Weighted clusters for the spin-1/2 XY model in a field on the martini lattice with the short diagonals of its nonagons, J = (1, 1, 1, 1), Δ = 0, h = 1.2

Spins 1/2 sit on the infinite martini lattice with the short diagonals of its nonagons. Its 2D cell has four sites (A, B1 to B3), and B1(0,1) is B1 shifted by (0,1) cells. Each cell's 15 bonds form four symmetry classes:
class 1, J₁ = 1: B1–B2, B1–B3, B2–B3 (making triangles)
class 2, J₂ = 1: A–B1(0,1), A–B2(1,0), A–B3 (making three-arm stars)
class 3, J₃ = 1: B1–B2(1,−1), B1–B3(0,−1), B2–B3(−1,0) (short diagonals, making triangles)
class 4, J₄ = 1: A–B1, A–B1(1,0), A–B2, A–B2(0,1), A–B3(1,0), A–B3(0,1) (short diagonals, making a connected net)
H = Σ J (SˣᵢSˣⱼ + SʸᵢSʸⱼ + Δ SᶻᵢSᶻⱼ) − h Σ Sᶻᵢ counts each bond once, with Δ = 0, h = 1.2 and ħ = 1. Bound the ground-state energy per site, e.

Bounds are rounded outwards (lower ones down, upper ones up), and the levels in the term-by-term sum down; a tiny safety margin can shift even round values. Gaps and percentages come from the printed numbers.

Let t₁, t₂, t₃, t₄ be the means of ⟨SˣSˣ + SʸSʸ⟩ over each class, z₁, z₂, z₃, z₄ those of ⟨SᶻSᶻ⟩ over each class and m(A), m(B) those of ⟨Sᶻ⟩ over each letter's sites. Then e = 0.75 t₁ + 0.75 t₂ + 0.75 t₃ + 1.5 t₄ − 0.3 m(A) − 0.9 m(B). Let each bond take the field (2/15)|J| from an A site and (6/35)|J| from a B site. One bond splits by its total Sᶻ, with levels −0.5, 0.5, −6/35, 6/35 in classes 1 and 3; ±√(0.5² + (2/105)²), −16/105, 16/105 in classes 2 and 4. Term by term, e ≥ −(3/2) × 0.5 − (9/4) × 0.5004 = −1.8759.

Any state bounds e from above. These repeat a unit along the given cell vectors, perhaps with commuting or disjoint gates on top, so that interval arithmetic can evaluate them on the infinite lattice.
optimized unit | repeated by | e ≤
24 unentangled spins | (3,−6) (1,0) | −0.6270
four spins with 15 commuting gates exp(−iθSᶻSᶻ), one a bond, in local axes | (1,0) (0,1) | −0.6323
one 16-site cluster | (2,−2) (1,1) | −0.6311
one 16-site cluster joined by three 4-site gates | (2,0) (0,2) | −0.6352

For Anderson's cluster bound, spread one cell's total couplings, 3 for t₁, 3 for t₂, 3 for t₃, 6 for t₄, 0 for z₁, 0 for z₂, 0 for z₃, 0 for z₄, −1.2 for m(A) and −3.6 for m(B), over the matching terms in a cluster, to make an operator W. Averaged over its symmetry copies, ⟨W⟩ = 4e in the ground state, so e ≥ λ/4 for its lowest eigenvalue λ. The weights can be tuned, and other terms added with weights that cancel over equivalent places, since neither changes that average. These are six of 50 clusters tried with tuned weights, each the best trade-off of bound and simplicity in its size range, except V, picked as a weaker contrast:
I, A with five of its nine neighbours: A, B1(0,1), B3, B2(1,0), B2(0,1), B3(0,1)
II, B1 with its seven neighbours: B1, A(0,−1), B2, B3, A, A(−1,0), B3(0,−1), B2(1,−1)
III, a tetrahedron with six of its twelve neighbours: A, B3, B1(0,1), B2(1,0), B1, B1(1,0), B2, B3(1,0), A(1,0), A(−1,0)
IV, A with its nine neighbours and two further sites: A, B1(0,1), B3, B2(1,0), B1, B1(1,0), B2, B3(1,0), B2(0,1), B3(0,1), A(0,−1), A(1,−1)
V, a triangle with six of its eleven neighbours and three further sites: A, B3, B1(0,1), B2, B2(0,1), B1, B3(0,1), A(−1,0), A(−1,1), B2(−1,1), B1(−1,1), B3(−1,1)
VI, A with its nine neighbours and four further sites: A, B1(0,1), B3, B2(1,0), B1, B1(1,0), B2, B3(1,0), B2(0,1), B3(0,1), A(0,−1), A(1,−1), A(0,1), A(−1,1)

The table has certified lower bounds on e, with the number of free weights in brackets. The gap is from a row's best bound to the best trial state's energy, relative to that energy's magnitude, 0.6352.
cluster | sites | bonds by class | equal weights | tuned weights | added pair terms | added three-site terms | gap | seconds
I | 6 | 3+3+3+2 | −0.9000 | −0.7329 (8) | none free | −0.7324 (14) | 15% | 0.6
II | 8 | 3+5+3+6 | −0.7371 | −0.6906 (15) | −0.6894 (17) | −0.6819 (48) | 7.4% | 2
III | 10 | 6+5+3+8 | −0.7394 | −0.6787 (20) | −0.6780 (24) | −0.6757 (77) | 6.4% | 4
IV | 12 | 9+5+3+10 | −0.7655 | −0.6716 (27) | −0.6685 (47) | not run | 5.2% | 5
V | 12 | 9+6+3+12 | −0.7535 | −0.7098 (5) | none free | −0.7076 (11) | 11% | 3
VI | 14 | 9+7+3+14 | −0.7521 | −0.6657 (34) | −0.6583 (70) | not run | 3.6% | 42
On VI, tuned weights close 74% of the gap from −0.7521 and added pair terms 6.3%. The 10 sites of III beat the 12 of V by 0.0319.

Number the sites of I from 1 to 6. Each row's terms share its weight evenly.
for | terms | equal weight | mean in a ground state of that W | tuned weight
t₁ | 2–5, 2–6 | 2 | −0.288 | −0.52
t₁ | 5–6 | 1 | 0.228 | 3.52
t₂ | 1–2 | 1 | 0.207 | 0.591
t₂ | 1–3, 1–4 | 2 | −0.178 | 2.409
t₃ | 2–3, 2–4 | 2 | −0.245 | 1.902
t₃ | 3–4 | 1 | 0.134 | 1.098
t₄ | 1–5, 1–6 | 6 | −0.334 | 6
z₁ | 2–5, 2–6 | 0 | −0.078 | 1.701
z₁ | 5–6 | 0 | 0.022 | −1.701
z₂ | 1–2 | 0 | 0.026 | 0.513
z₂ | 1–3, 1–4 | 0 | −0.004 | −0.513
z₃ | 2–3, 2–4 | 0 | −0.050 | 0.263
z₃ | 3–4 | 0 | 0.116 | −0.263
z₄ | 1–5, 1–6 | 0 | −0.112 | 0
m(A) | 1 | −1.2 | 0.043 | −1.2
m(B) | 2 | −0.72 | 0.020 | −1.207
m(B) | 3, 4 | −1.44 | 0.349 | −0.786
m(B) | 5, 6 | −1.44 | 0.119 | −1.607
Equal weights let t₁ be −0.288 on 2–5 but 0.228 on the equivalent 5–6. Tuning gives these two terms the weights −0.26 and 3.5, and both means become 0.080 in a mixture of the tuned W's lowest states. For total Sᶻ = −1, 0, 1, 2, 3, W's lowest levels are −2.2647, −2.7465, −2.9317, −2.9314, −2.4000, and no other sector goes below the least of them. With these rounded weights, interval Cholesky factorization proves W ≥ −2.9317, so e ≥ −0.7330. The table's −0.7329 comes from a separate certificate, with the weights tuned to seven decimals.

The best lower bound is the table's entry for VI with added pair terms, whose certificate isn't printed. So −0.6583 ≤ e ≤ −0.6352, which is 0.0082 to 0.0313 below the unentangled state's −0.6270. Diagonalizing 16 sites with periods (2,−2) (1,1) gives an uncertified −0.6479.
uncertified mean | optimum of cluster VI | best trial state | difference × coefficient in e
t₁ | 0.0420 | 0.0467 | 0.0035
t₂ | −0.0751 | −0.0954 | −0.0152
t₃ | −0.0269 | 0.0367 | 0.0477
t₄ | −0.1444 | −0.1078 | 0.0549
z₁ | 0.1447 | 0.1997 | 0.0000
z₂ | 0.0562 | 0.0872 | 0.0000
z₃ | 0.1427 | 0.2013 | 0.0000
z₄ | 0.0432 | 0.0831 | 0.0000
m(A) | 0.1693 | 0.2050 | −0.0107
m(B) | 0.3843 | 0.4479 | −0.0572
The last column adds up to 0.0230, which differs from cluster VI's gap of 0.0231 owing to rounding.

Retuning cluster IV, without added terms, at other values of h gives these bounds, beside some of its uncertified means:
h | e ≥ | m(A) | m(B)
0.45 | −0.5060 | 0.05 | 0.13
0.7 | −0.5420 | 0.08 | 0.21
0.95 | −0.5991 | 0.08 | 0.32
1.45 | −0.7591 | 0.23 | 0.43
1.7 | −0.8579 | 0.27 | 0.45
2.2 | −1.1001 | 0.50 | 0.50
Used as a trial state at another h, the original ground state has energy e + (−0.25 m(A) − 0.75 m(B))(h − 1.2), which can't be below that row's bound. Since e ≤ −0.6352, h = 1.7 gives 0.25 m(A) + 0.75 m(B) ≤ (−0.8579 + 0.6352)/(−0.5) ≤ 0.446 and h = 0.7 gives 0.25 m(A) + 0.75 m(B) ≥ (−0.5420 + 0.6352)/0.5 ≥ 0.186.